Stark shift of propen-2-ol at 40 kV/cm

Treat propen-2-ol (SMILES C=C(C)O), with the dihedral C(also bonded to H and H)–C–O–H near 0°, as a rigid rotor with principal axes a, b and c, ignoring nuclear spin and any torsion or inversion (whose tunnelling can average away a component of a real dipole). Its calculated dipole (B3LYP/def2-SVPD) is 0.51 D along the a axis and 0.26 D along the b axis. With no angular momentum about the field, a state is a function of the field's direction n = (x, y, z) in the frame (a, b, c). In GHz, with its rounded rotational constants, a coupling of 0.5034 per D·kV/cm and L = −i n×∇ on the unit sphere,

H = 10.1 L_x² + 9.03 L_y² + 4.92 L_z² − 10.3x − 5.2y.

Bound its lowest eigenvalue E, and how well 40 kV/cm orients the dipole. All claims are about this model, not about experiment.

Bounds, including derived ones and any figure marked "at least", are rounded outwards (lower ones down, upper ones up), and the field term's minimum is rounded down. Gaps and percentages come from the printed bounds.

The field term alone gives E ≥ −11.5382. To use the kinetic energy, take Barta's bound E ≥ min Hψ/ψ with ψ = exp(k·n). The linear part of this local energy is (13.95k_x − 10.3)x + (15.02k_y − 5.2)y, when k_z = 0, and the rest is −10.1(n×k)_x² − 9.03(n×k)_y² − 4.92(n×k)_z². Cancelling the linear part, with k ≈ (0.738, 0.346, 0), proves E ≥ −6.14. The better choice k = (0.52, 0.25, 0) has

Hψ/ψ ≈ −3.046x − 1.445y − 0.308x² + 1.279xy − 1.33y² − 3.073z².

Add 3.08(x² + y² + z² − 1), which is zero, and complete the squares:

2.772(x + 0.2307y − 0.5493)² + 1.602(y − 0.2317)² + 0.007038z² − 4.003.

Done in exact fractions, this gives E ≥ −4.01.

From above, k = (0.65, 0.3, 0) has |⟨n⟩| = coth 2|k| − 1/(2|k|) = 0.422607, with |k| = 0.715891, and energy (0.422607/0.715891)(6.975·0.65² + 7.51·0.3² − 10.3·0.65 − 5.2·0.3). Hence E ≤ −2.734.

For a convergent ladder, keep the spherical harmonics up to J, and within the rest replace the field term by its minimum, about −11.5382. That lowers H and leaves only shell J + 1 coupled; higher shells lie above 4.92(J + 2)(J + 3) − 11.5382. At J = 0 the coupled levels solve E = −10.3²/[3(2.41 − E)] − 5.2²/[3(3.48 − E)], the rest of shell 1 lies at 7.59, and the bound is the least of all these.

J | lower | Ritz (upper) | gap/|E| | time
0 | −5.5 | 0 | 200% | 4 ms
1 | −2.80 | −2.64 | 5.8% | 4 ms
2 | −2.7562 | −2.7548 | 0.051% | 4 ms
3 | −2.7559847 | −2.7559806 | 0.00015% | 5 ms
4 | −2.7559844 | −2.7559843 | 3.6×10⁻⁶% | 6 ms

So the exponentials miss E by 46% from below and 0.80% from above, and the ladder passes them at J = 1 and J = 2. Second-order perturbation theory, −(10.3²/13.95 + 5.2²/15.02)/3 = −3.135, is too low by at least 0.37. Harmonic libration about the field, with quanta 10.66 and 14.61, gives half their sum less 11.5382, or 1.097, too high by at least 3.8. Taken alone, the dipole along a gives [−2.2724, −2.2723] and the dipole along b gives [−0.58377, −0.58376]; their sum is too low by at least 0.10.

E is concave in the field, and its slope against the relative field is −√(10.3² + 5.2²)⟨cos⟩, for the angle between dipole and field. At 39.6 and 40.4 kV/cm it is at least −2.70683 and −2.80546, against at most −2.75598 midway. So (−2.70683 + 2.75598)/0.01 ≤ √(10.3² + 5.2²)⟨cos⟩ ≤ (−2.75598 + 2.80546)/0.01, and for propen-2-ol ⟨cos⟩ lies in [0.4259, 0.4289]. The last Ritz state has ⟨n⟩ = (0.386, 0.183, 0), uncertified, for a dipole along (0.893, 0.451, 0). The next eigenvalue of this H, 13.95 above E without a field, lies in [13.63737, 13.63738] by the last row's matrices, which is 16.3933 to 16.3934 above it.

Gaps and ratios use the printed bounds unless stated. Intermediate decimals and uncertified values are each rounded from full precision, but the libration estimate uses the printed ones. The comparisons with E use the table's best bounds, which are tighter than the worked exponentials'.